Band gap of a local-pseudopotential model of compressed AlP in the zincblende structure

The lattice is face-centred cubic (F4̄3m), with a = 5.30 Å. In conventional axes, a primitive cell has Al at (0, 0, 0), and P at (1/4, 1/4, 1/4). Reciprocal vectors G = (h, j, l) have integer entries that are all even or all odd, and a position τ has phase G·τ = 2π(hτ₁ + jτ₂ + lτ₃).

In eV, an electron has H = 5.35 |k + G|² + V, where |G|² = h² + j² + l², with no spin–orbit coupling and no cutoff on G. V(G) is the mean of w exp(−iG·τ) over the two atoms' positions τ. The model's form factors w vanish except at these G and their images under symmetry:

G | G² | w of Al | w of P
(1, 1, 1) | 3 | −1.11 | −4.75
(2, 0, 0) | 4 | −0.71 | −2.96
(2, 2, 0) | 8 | 1.15 | 0.33
(3, 1, 1) | 11 | 1.35 | 0.99

The lowest four bands Eₙ(k) are filled. Bound the gap Δ = min E₅(k) − max E₄(k) over the whole zone.

Bounds on V, |k| and the bands are rounded outwards (lower ones down, upper ones up), and scaled squared distances up. Unless stated otherwise, percentages and bounds on Δ come from the printed numbers.

Each species' structure factor gives the Fourier coefficients:

G | count | Σ exp(−iG·τ), Al | Σ exp(−iG·τ), P | V(G)
(1, 1, 1) | 8 | 1 | i | −0.555 − 2.375i
(2, 0, 0) | 6 | 1 | −1 | 1.125
(2, 2, 0) | 12 | 1 | 1 | 0.74
(3, 1, 1) | 24 | 1 | −i | 0.675 − 0.495i

With their counts, the sizes add up to about 55.2, and subdividing the cell proves V ≥ −20.1. Symmetry and time reversal leave 1/48 of the zone, a polyhedron with corners Γ = (0, 0, 0), L = (1/2, 1/2, 1/2), X = (1, 0, 0), U = (1, 1/4, 1/4), K = (3/4, 3/4, 0) and W = (1, 1/2, 0). There |k| ≤ 1.119, so beyond a cutoff H ≥ d(G) = 5.35(|G| − 1.119)² − 20.1. Once every d exceeds 16, the Ritz matrix minus Σ V|G⟩⟨G|V/(d − 16) over omitted waves (Schur) is a lower matrix, whose levels below 16 eV are lower bounds. Where a coarse search puts the edges, the two matrices give:

waves | next G² | least d | E₄ at Γ | E₅ at X
27 | 11 | 6 | ≤ 9.74, no lower bound | ≤ 12.48, no lower bound
59 | 16 | 24 | [9.01, 9.47] | [11.22, 11.94]
137 | 27 | 69 | [9.333, 9.358] | [11.771, 11.800]
283 | 43 | 138 | [9.34791, 9.34809] | [11.78432, 11.78467]

With 283 waves, the main points of the zone have these levels.

k | levels for V = 0 | lower bands, roughly | E₄ | E₅
Γ | 0, 16.05 (×8) | −3.8, 9.3, 9.3 | [9.34, 9.35] | [13.73, 13.74]
L | 4.01 (×2), 14.71 (×6) | −2.2, 3.3, 8.4 | [8.39, 8.40] | [12.90, 12.91]
X | 5.35 (×2), 10.70 (×4) | −1.6, 3.6, 6.8 | [6.84, 6.85] | [11.78, 11.79]
W | 6.69 (×4), 17.39 (×4) | −1.6, 4.1, 5.6 | [6.20, 6.21] | [14.96, 14.97]
U | 6.02 (×3), 11.37 (×2) | −1.6, 3.9, 5.4 | [7.27, 7.28] | [12.51, 12.53]

In between, H(k) − 5.35|k|² is affine in k. So on a tetrahedron, the top Ritz value in the centre's four valence states is convex, and its corner values bound E₄ from above. For E₅, add to the lower matrix a large multiple of the projector on the centre's four lowest states. That has rank four, so the least eigenvalue μ is still at most E₅. For any point c, μ − 5.35|k − c|² is concave in k, so its least value at the corners bounds the whole cell. With rounded entries, twelve tetrahedra give E₅ ≥ 11.11:

corners (worst 6 cells) | μ there | c | 5.35 × squared distance to c | least difference
(3/4, 1/8, 0), X, U, W | 12.20, 11.11, 12.16, 14.73 | X | 0.42, 0, 0.67, 1.34 | 11.11
(1/2, 1/8, 1/8), X, U, (1/2, 1/4, 0) | 13.22, 11.13, 12.27, 13.74 | X | 1.51, 0, 0.67, 1.68 | 11.13
(1/2, 1/4, 0), L, U, W | 13.78, 11.67, 11.97, 14.40 | (0.71, 0.39, 0.39) | 1.16, 0.37, 0.66, 1.33 | 11.30
(1/2, 0, 0), X, (1/2, 1/8, 1/8), (3/4, 1/8, 0) | 12.77, 11.31, 13.22, 12.31 | X | 1.34, 0, 1.51, 0.42 | 11.31
Γ, L, (3/8, 3/8, 0), (1/2, 1/4, 0) | 12.41, 12.29, 14.50, 13.93 | (0.26, 0.26, 0.26) | 1.09, 0.93, 0.51, 0.68 | 11.32
(1/2, 1/4, 0), L, K, W | 13.77, 11.66, 12.07, 14.36 | (0.6, 0.6, 0.3) | 1.20, 0.33, 0.73, 1.40 | 11.33

Conversely, E₄ ≥ 9.34791 at Γ and E₅ ≤ 11.78467 at X, so Δ ≤ 2.43676. The slack is the distance to that, as a share of its size. Now bisect the worst cell repeatedly, each half keeping its parent's bound if that is better. Here the corner values and distances aren't rounded.

tetrahedra | max E₄ ≤ | min E₅ ≥ | Δ ≥ | slack | time
3 + 3 | 14.21 | 10.25 | −3.96 | 263% | 0.6 s
12 + 12 | 11.16 | 11.11 | −0.05 | 102% | 3.3 s
50 + 50 | 9.52 | 11.69 | 2.17 | 11% | 13 s
200 + 200 | 9.3508 | 11.7843 | 2.4335 | 0.13% | 60 s
600 + 200 | 9.34809 | 11.78431 | 2.43622 | 0.022% | 79 s

So 2.43622 ≤ Δ ≤ 2.43676 eV in this model. Before rounding, the cutoff's uncertainty in the two levels behind the upper bound makes up nearly all of this interval. Discarding the cells whose bounds rule them out puts the maximum within 0.074 of Γ and the minimum within 0.07 of X, up to symmetry, so the gap is indirect. The direct gap at Γ is at least 13.73809 − 9.34809 = 4.39000.

Measured from E₄ at Γ, band 5 at three of these points depends on the form factors as follows.

w set to 0 at | L | X | U
no shell | [3.55, 3.57] | [2.43, 2.45] | [3.16, 3.19]
G² = 3 | [0.51, 0.52] | [−4.29, −4.28] | [−2.57, −2.56]
G² = 4 | [2.05, 2.06] | [0.34, 0.35] | [1.80, 1.81]
G² = 8 | [2.53, 2.55] | [2.28, 2.29] | [2.94, 2.95]
G² = 11 | [1.72, 1.73] | [0.87, 0.88] | [1.77, 1.78]